Exactly solvable pieces for the SU(3) Heisenberg model on a partly diamond-decorated lonsdaleite lattice, J = (1, 1, 1)

SU(3) spins, each with three colours, sit on the infinite lonsdaleite lattice with each bond of one kind replaced by a bonded pair of sites, each joined to both its ends. Its 3D cell has eight sites (A1 to A4, B1 to B4), and A2(−1,0,0) is A2 shifted by (−1,0,0) cells. Each cell's 16 bonds form three symmetry classes:
class 1, J₁ = 1: A1–A2, A1–A2(−1,0,0), A1–A2(0,1,0), A3–A4(0,0,1), A3–A4(−1,0,1), A3–A4(0,1,1) (original bonds, making sheets)
class 2, J₂ = 1: A1–B1, A1–B2, A2–B3, A2–B4, A3–B1, A3–B2, A4–B3, A4–B4 (making squares)
class 3, J₃ = 1: B1–B2, B3–B4 (making dimers)
H = Σ J Pᵢⱼ counts each bond once, and Pᵢⱼ swaps two sites' colours. Bound the ground-state energy per site, e.

Decimal bounds are rounded outwards (lower ones down, upper ones up). Gaps and percentages come from the printed numbers.

Let pₖ be the mean of ⟨P⟩ over class k. The classes have 3/4, 1 and 1/4 bonds per site, so e = (3/4)p₁ + p₂ + (1/4)p₃. An operator inequality on a small piece, averaged over its symmetry copies, constrains p₁, p₂ and p₃ in any state. Minimizing e under such constraints gives a lower bound. A piece's sites are numbered as listed. The sum C of all swaps within a set equals Σ (column − row) over the boxes of its Young diagram, which has at most three rows, and subsets' diagrams combine by the Littlewood–Richardson rule. Diagrams are given by row lengths, in the order of the C terms.

Single bonds allow −1 ≤ p₁, p₂, p₃ ≤ 1, so e ≥ −2, with the optimum p = (−1, −1, −1).

Stars.
(a) On the three-arm star {B1, A1, A3, B2}, P₁₂+P₁₃+P₁₄ = C(1…4) − C(2…4) has minimum −2, at [2,1,1] [2,1] (C = −2, 0), and next −1, at [3,1] [3] (C = 2, 3). Its bonds 1–2, 1–3 (class 2) and 1–4 (class 3) give 2p₂ + p₃ ≥ −2, which the last optimum's −3 violates.
(b) On the five-arm star {A1, A2, B1, B2, A2(−1,0,0), A2(0,1,0)}, P₁₂+P₁₃+P₁₄+P₁₅+P₁₆ = C(1…6) − C(2…6) has minimum −2, at [3,2,1] [3,2] (C = 0, 2) and [4,1,1] [4,1] (C = 3, 5), and next −1, for example at [2³] [2,2,1] (C = −3, −2). Its bonds 1–2, 1–5, 1–6 (class 1) and 1–3, 1–4 (class 2) give 3p₁ + 2p₂ ≥ −2, which the last optimum's −5 violates.
By (a) and (b), e = (1/4)(2p₂ + p₃) + (1/4)(3p₁ + 2p₂) ≥ −1/2 − 1/2 = −1, now at p = (0, −1, 0).

Simplices gain nothing, as p = (0, −1, 0) still satisfies the one inequality kept for these pieces: 2p₂ + p₃ ≥ −3, from equal weights on the triangle {A3, B1, B2}.

Complete multipartite pieces.
(c) On the square {A1, A3, B1, B2} (opposite corners first), P₁₃+P₁₄+P₂₃+P₂₄ = C(1…4) − C(3,4) − C(1,2) has minimum −2, at [2,1,1] [2] [1,1] (C = −2, 1, −1) and [2,2] [2] [2] (C = 0, 1, 1), up to swapping like groups of sites, and next 0, for example at [2,1,1] [1,1] [1,1] (C = −2, −1, −1). Its four bonds of class 2 give 4p₂ ≥ −2, which the last optimum's −4 violates.
They gain nothing, as p = (−1/3, −1/2, −1) has the same energy and satisfies the earlier ones and the one inequality kept for these pieces.

Pieces with weighted inner bonds gain nothing, as p = (−1/3, −1/2, −1) still satisfies all 12 inequalities kept for these pieces, which aren't listed here.

Trial states give upper bounds.
A group of n sites, antisymmetrized in n colours, has P = −1 inside. Between groups of n and m sites with s colours in common, ⟨P⟩ = s/(nm).
Colour {A1, B2} with 1,2, {A2, B3} with 1,3, {A3, B1} with 1,3 and {A4, B4} with 1,2, and repeat in every cell. Then p₁ = 1/4, p₂ = (4 × (−1) + 4 × 1/4)/8 = −3/8 and p₃ = 1/4, so e ≤ −1/8 = −0.125.
Colour {A1, B1, B2} with 1,2,3, {A2, B3, B4} with 1,2,3, {A3, A4(0,1,1)} with 1,2, {A1(0,0,1), B1(0,0,1), B2(0,0,1)} with 1,2,3, {A2(0,0,1), B3(0,0,1), B4(0,0,1)} with 1,2,3 and {A3(0,0,1), A4(0,1,2)} with 1,3, and repeat by (1,2,0), (1,1,−1) and (1,0,0). Then p₁ = (2 × (−1) + 4 × 1/4 + 6 × 1/3)/12 = 1/12, p₂ = (8 × (−1) + 8 × 1/3)/16 = −1/3 and p₃ = −1, so e ≤ −25/48 < −0.5208.
Random colours have e = 2/3, and the second state gains 19/16 on that.

Each row keeps the pieces above it, except in the last column. Gaps run from the exact fractions above to the −25/48 of the second state, relative to that gain.
pieces added | inequalities kept for these pieces (the strongest for each left side) | e ≥ | gap | e ≥ from these and single bonds
single bonds | 6 | −2.0000 | 125% | −2.0000
stars | 9 | −1.0000 | 40% | −1.0000
simplices | 1 | −1.0000 | 40% | −2.0000
complete multipartite pieces | 1 | −1.0000 | 40% | −1.5000
pieces with weighted inner bonds | 12 | −1.0000 | 40% | −1.5000
The last column also rests on:
  8p₂ + p₃ ≥ −5, from weights 3 (2–3, 2–4) and 1 (1–2, 1–3, 1–4) on the braced square {B1, B2, A1, A3}
  for complete multipartite pieces, e = (3/4)p₁ + (1/4)p₃ + (1/4)(4p₂) ≥ −3/4 − 1/4 − 1/2 = −3/2
  for pieces with weighted inner bonds, e = (3/4)p₁ + (1/8)p₃ + (1/8)(8p₂ + p₃) ≥ −3/4 − 1/8 − 5/8 = −3/2
Of the inequalities kept in all rows together, 18 aren't printed above, as no bound in the table needs them.

So −1.0000 ≤ e ≤ −0.5208. The second state leaves slack 1/3 in (a) and 19/12 in (b). Multiplied by 1/4 and 1/4, that is 17% and 83% of the gap of 23/48. With e ≤ −25/48, single bonds and the lettered inequalities force −0.973 ≤ p₁ ≤ 0.306; −0.500 ≤ p₂ ≤ 0.459; p₃ ≤ 0.917.

With unweighted pieces alone, the bound depends on the number of colours as follows:
colours | inequalities that decide | e ≥
2 | 3p₁ + 2p₂ ≥ −1 (five-arm star); 2p₂ + p₃ ≥ 0 (triangle) | −1/4
3 | 2p₂ + p₃ ≥ −2 (three-arm star); 3p₁ + 2p₂ ≥ −2 (five-arm star) | −1
4 | p₂ ≥ −1 (bond); p₃ ≥ −1 (bond); 3p₁ + 2p₂ ≥ −3 (five-arm star) | −3/2
5 | p₂ ≥ −1 (bond); p₃ ≥ −1 (bond); 3p₁ + 2p₂ ≥ −4 (five-arm star) | −7/4
6 or 8 | p₁ ≥ −1 (bond); p₂ ≥ −1 (bond); p₃ ≥ −1 (bond) | −2